Klein–Gordon levels of a spinless particle in the cut-off Coulomb potential, from both sides

In the continuum in three dimensions (ħ = c = 1, unit mass), (E − V)²ψ = (1 − ∇²)ψ with V = −0.4/(r + 3). Bound the lowest positive E for ℓ = 0, ℓ = 1 and ℓ = 2. Errors are relative to the binding energy 1 − E.

Bounds are rounded outwards (lower ones down, upper ones up). Errors come from the printed numbers.

In each sector, and for any φ(r), completing a square gives 1 − ∇² ≥ M = 1 + φ′ + (2ℓ + 2)φ/r − φ². A solution needs (E − V)² ≥ M somewhere, and V ≤ 0, so E ≥ inf L with L = V + √M. From above, a trial energy E < 1 is at or above the level once ⟨(E − V)²⟩ ≥ 1 + ⟨p²⟩ in some state, so any reduced radial function u gives E ≤ ⟨V⟩ + √(1 + ⟨p²⟩ − ⟨V²⟩ + ⟨V⟩²). From a simple start, and with coefficients from convex optimization, each step adds the term that does best and can be rounded and proved in interval arithmetic, with near ties going to the shorter formula. A few of the others, picked by rank, are compared with it, using unrounded and uncertified optima. The tables give L at a few radii, the lower bound's error, and the time to round and prove it. Errors are measured from the middle of a validated node count's interval.

Take ℓ = 0. As V ≥ −0.4/r, N = ½ + √(0.25 − 0.16) ≈ 0.800000 gives E ≥ N/√(N² + 0.16) ≥ 0.8944 (298%).
1. With φ = 0.17, M = 0.34/r + 0.9711 and L ≥ 0.9692, tightest at r ≈ 5.5.
2. Adding e^(−0.2r) removes 90% of the error. That gain would be 95% as large with r/√(25 + r²) and 53% with 1/(1 + r). With φ = 0.196 − 0.137e^(−0.2r), M = 0.392/r + 0.961584 − 0.274e^(−0.2r)/r + 0.081104e^(−0.2r) − 0.018769e^(−0.4r) and L ≥ 0.97302, tightest at r ≈ 3.2 and 12.
3. Adding 1/(2 + r) removes 72% of the error. That gain would be 89% as large with r/√(4 + r²) and 16% with r/√(100 + r²). With φ = 6/29 − 0.07e^(−0.2r) − 0.2724/(2 + r), M = 12/(29r) + 805/841 − 0.14e^(−0.2r)/r + 623e^(−0.2r)/14500 − 0.5448/(r(2 + r)) + 2043/(18125(2 + r)) − 0.0049e^(−0.4r) − 0.038136e^(−0.2r)/(2 + r) + 0.19819824/(2 + r)² and L ≥ 0.97332, tightest at r ≈ 2.9 and 10.
4. Adding 1/(5 + r) removes 52% of the error. That gain would be 84% as large with r e^(−0.1r) and 24% with r e^(−0.2r). With φ = 0.226 − 0.02e^(−0.2r) − 0.252/(2 + r) − 0.399/(5 + r), φ′ + 2φ/r = 0.452/r + 0.004(r − 10)e^(−0.2r)/r − 0.252(4 + r)/(r(2 + r)²) − 0.399(10 + r)/(r(5 + r)²) and L ≥ 0.973381, tightest at r ≈ 4.2 and 12.
A node count gives 0.9734364 < E < 0.9734365.
step | L(1) | L(4.2) | L(7.9) | L(13) | L(20) | error | time
1 | 1.0450 | 0.9701 | 0.9703 | 0.9736 | 0.9766 | 16% | 10 ms
2 | 0.98769 | 0.97317 | 0.97324 | 0.97304 | 0.97378 | 1.6% | 60 ms
3 | 0.97510 | 0.97339 | 0.97336 | 0.97340 | 0.97397 | 0.44% | 0.1 s
4 | 0.97569 | 0.973383 | 0.973403 | 0.973382 | 0.973448 | 0.21% | 0.2 s
u = r e^(−0.16r) has ⟨p²⟩ = 16/625 = 0.0256, ⟨V⟩ ≈ −0.038715 and ⟨V²⟩ ≈ 0.001787, so the root is about 1.012577 and E ≤ 0.97387 (1.6%). u = r e^(−0.189√(r² + 16)) has ⟨p²⟩ ≈ 0.0263609, ⟨V⟩ ≈ −0.0395196 and ⟨V²⟩ ≈ 0.0018122, so the root is about 1.0129711 and E ≤ 0.973452 (0.059%). The Schrödinger level, near 0.973641 with its rest mass, is too high by about 0.77%.

Take ℓ = 1. As V ≥ −0.4/r, N = ½ + √(2.25 − 0.16) ≈ 1.94568 gives E ≥ N/√(N² + 0.16) ≥ 0.9795 (62%).
1. With φ = 0.14, M = 0.56/r + 0.9804 and L ≥ 0.9866, tightest at r ≈ 15.
2. Adding e^(−0.1r) removes 89% of the error. That gain would be 99% as large with r/√(100 + r²). With φ = 0.1466 − 0.063e^(−0.1r), M = 0.5864/r + 0.97850844 − 0.252e^(−0.1r)/r + 0.0247716e^(−0.1r) − 0.003969e^(−0.2r) and L ≥ 0.987284, tightest at r ≈ 24.
3. Adding r/(4 + r²) removes 76% of the error. That gain would be 97% as large with 1/(2 + r). With φ = 0.1507 − 0.027e^(−0.1r) − 0.2054r/(4 + r²), M = 0.6028/r + 0.97728951 − 0.108e^(−0.1r)/r + 0.0108378e^(−0.1r) − 0.000729e^(−0.2r) − 1.027/(4 + r²) + 0.06190756r/(4 + r²) − 0.0110916r e^(−0.1r)/(4 + r²) + 0.36861084r²/(4 + r²)² and L ≥ 0.987348, tightest at r ≈ 6.4 and 19.
A node count gives 0.98736856 < E < 0.98736857.
step | L(5) | L(11) | L(17) | L(26) | L(40) | error | time
1 | 0.99518 | 0.98696 | 0.98665 | 0.98718 | 0.98789 | 6.1% | 20 ms
2 | 0.98865 | 0.987301 | 0.987317 | 0.987287 | 0.987445 | 0.67% | 70 ms
3 | 0.987358 | 0.987357 | 0.987350 | 0.987372 | 0.987511 | 0.16% | 0.2 s
u = r² e^(−0.13r) has ⟨p²⟩ = 0.0169, ⟨V⟩ ≈ −0.0209470 and ⟨V²⟩ ≈ 0.0005164, so the root is about 1.0083761 and E ≤ 0.987430 (0.49%). u = r^2.3 e^(−0.152r) has ⟨p²⟩ ≈ 0.01757913, ⟨V⟩ ≈ −0.02134605 and ⟨V²⟩ ≈ 0.00052541, so the root is about 1.00871670 and E ≤ 0.9873707 (0.017%).

Take ℓ = 2. As V ≥ −0.4/r, N = ½ + √(6.25 − 0.16) ≈ 2.96779 gives E ≥ N/√(N² + 0.16) ≥ 0.99103 (28%).
1. With φ = 0.11, M = 0.66/r + 0.9879 and L ≥ 0.99281, tightest at r ≈ 29.
2. Adding r/(25 + r²) removes 98% of the error. That gain would be 95% as large with r/(5 + r). With φ = 0.1175 − 0.3198r/(25 + r²), M = 0.705/r + 0.98619375 − 2.2386/(25 + r²) + 0.075153r/(25 + r²) + 0.53732796r²/(25 + r²)² and L ≥ 0.993003, tightest at r ≈ 14 and 36.
3. Adding r/√(400 + r²) removes 33% of the error. That gain would be 74% as large with r/(5 + r). With φ = 0.1234 − 0.3655r/(25 + r²) − 0.005323r/√(400 + r²), φ′ + 6φ/r = 0.7404/r − 1.8275(35 + r²)/(25 + r²)² − 0.010646(1400 + 3r²)/(400 + r²)^(3/2) and L ≥ 0.9930044, tightest at r ≈ 14, 34 and ∞.
A node count gives 0.9930072342 < E < 0.9930072343.
step | L(10) | L(21) | L(31) | L(44) | L(70) | error | time
1 | 0.99583 | 0.99295 | 0.99282 | 0.99294 | 0.99318 | 2.8% | 20 ms
2 | 0.9930648 | 0.9930062 | 0.9930036 | 0.9930041 | 0.9930131 | 0.061% | 90 ms
3 | 0.9930512 | 0.9930057 | 0.9930045 | 0.9930048 | 0.9930056 | 0.041% | 0.2 s
u = r³ e^(−0.11r) has ⟨p²⟩ = 0.0121, ⟨V⟩ ≈ −0.0129956 and ⟨V²⟩ ≈ 0.0001932, so the root is about 1.0060197 and E ≤ 0.993025 (0.25%). u = r^3.27 e^(−0.116r) has ⟨p²⟩ ≈ 0.01134220515, ⟨V⟩ ≈ −0.01263723767 and ⟨V²⟩ ≈ 0.00018092643, so the root is about 1.00564455873 and E ≤ 0.993007322 (0.0013%).

Without the node counts, the best bounds above put the steps from one of these levels to the next between 0.013896 and 0.013990, and between 0.005633 and 0.005660.